Weighted Anderson clusters for the spin-(1, ½, 1) Heisenberg trimerized chain

Each cell n ∈ ℤ has spins aₙ, bₙ and cₙ of lengths 1, ½ and 1 (ħ = 1), and

H = Σₙ [aₙ·bₙ + bₙ·cₙ − 0.25 cₙ·aₙ₊₁].

Bound the ground-state energy per cell, e, by sharing each coupling among its copies in a finite cluster, equally and then optimally.

Gaps and percentage ranges come from the printed, rounded bounds, and the ranges are rounded outwards (lower ends down, upper ends up).

If the translates of K add up to H, then e is at least K's lowest level. All bounds are verified and rounded outwards. On the consecutive sites a₁, b₁, c₁, a₂ (written a₁…a₂), equal shares give

K = a₁·b₁ + b₁·c₁ − (1/4) c₁·a₂.

For total spin 5/2, with a₁ + b₁ and a₁ + b₁ + c₁ of lengths (½, 3/2), (3/2, 3/2) or (3/2, 5/2), the matrix is [[−17/12, √5/3, 0], [√5/3, 1/15, −√21/20], [0, −√21/20, 11/10]]. The sectors of K begin at −1.190 for total spin ½ (4 multiplets), −1.470 for 3/2 (5), −1.7292 for 5/2 (3) and 0.75 for 7/2 (1). The lowest is a root of 64λ³ + 16λ² − 140λ + 41. So e ≥ −1.730.

On a₁…b₂, equal shares give

K = (1/2) (a₁·b₁ + a₂·b₂) + b₁·c₁ − (1/4) c₁·a₂.

The sectors of K begin at −1.477 for total spin 0 (4 multiplets), −1.649 for 1 (9), −1.8422 for 2 (8), −1.138 for 3 (4) and 0.75 for 4 (1). So e ≥ −1.843.

The lowest multiplet has ⟨a₁·b₁⟩ = −0.56 and ⟨a₂·b₂⟩ = −0.97. To first order, moving part of a positive coupling to a copy with a higher mean raises the level. Optimizing and rounding gives

K = 0.96 a₁·b₁ + 0.04 a₂·b₂ + b₁·c₁ − 0.25 c₁·a₂.

The sectors of K begin at −1.161 for total spin 0, −1.465 for 1, −1.7281 for 2, −1.679 for 3 and 0.75 for 4. So e ≥ −1.729.

Matrix-product states of bond dimension χ give e ≤ −1.7078 (χ = 2) and −1.7093 (χ = 4 to 48). For 9 of the 19 clusters tried, picked by their results, the table has the lower bound with equal shares, that level's total spin, and the bound with optimized shares. A gap is the distance to −1.7093 as a fraction of |e| ≈ 1.7093.

cluster | spins | states | equal shares | total spin | gap | optimized | gap | time
a₁…a₂ | 4 | 54 | −1.730 | 5/2 | 1.2% | −1.730 | 1.2% | 0.01 s
c₁…a₃ | 5 | 162 | −1.728 | 7/2 | 1.1% | −1.728 | 1.1% | 0.02 s
a₁…c₂ | 6 | 324 | −1.7156 | 3 | 0.37% | −1.7126 | 0.19% | 0.04 s
b₁…a₃ | 6 | 324 | −1.874 | 3 | 9.6% | −1.727 | 1.0% | 0.08 s
c₁…b₃ | 6 | 324 | −1.874 | 3 | 9.6% | −1.727 | 1.0% | 0.07 s
a₁…a₃ | 7 | 972 | −1.7193 | 4 | 0.59% | −1.7126 | 0.19% | 0.07 s
c₁…a₄ | 8 | 2916 | −1.721 | 5 | 0.68% | −1.7126 | 0.19% | 0.2 s
a₁…c₃ | 9 | 5832 | −1.7126 | 9/2 | 0.19% | −1.7108 | 0.088% | 0.2 s
a₁…a₄ | 10 | 17496 | −1.7160 | 11/2 | 0.39% | −1.7108 | 0.088% | 1 s

So −1.7108 ≤ e ≤ −1.7093. The lower bound comes from the row a₁…c₃, by a separate certificate that is not printed. The cluster b₁…a₃, which cuts a₁·b₁ on the left and a₃·b₃ on the right, leaves an optimized gap of 0.0177, which is 5.4 times the 0.0033 of a₁…c₂, which cuts c₀·a₁ on the left and c₂·a₃ on the right.

On a₁…c₃, the rounded shares below, listed from left to right, prove e ≥ −1.7109. This cluster's −1.7108 in the table above uses the shares before rounding. At the optimum, some state of the lowest level gives all copies of a term one mean. The means are uncertified.

term | copies' means at equal shares | new shares | common mean at the optimum | trial state
aₙ·bₙ | −0.78, −0.74, −0.71 | 0.24, 0.48, 0.28 | −0.747 | −0.747
bₙ·cₙ | −0.71, −0.74, −0.78 | 0.27, 0.49, 0.24 | −0.747 | −0.747
cₙ·aₙ₊₁ | 0.88, 0.88 | −0.125, −0.125 | 0.870 | 0.861

The classical energy is −1.25, so fluctuations deepen it by 36.7 to 36.9%. Linear spin-wave theory gives −1.6893, above [−1.7108, −1.7093].

With coupling J on cₙ·aₙ₊₁, the cluster a₁…b₂ has these rounded best shares. The upper bounds use χ ≤ 16.

J | equal-share bound | shares of aₙ·bₙ | e ≥ | e ≤
−0.125 | −1.753 | 1, 0 | −1.614 | −1.603
−0.375 | −1.941 | 1, 0 | −1.847 | −1.818
−0.5 | −2.045 | 1, 0 | −1.965 | −1.929
−0.75 | −2.265 | 1, 0 | −2.204 | −2.155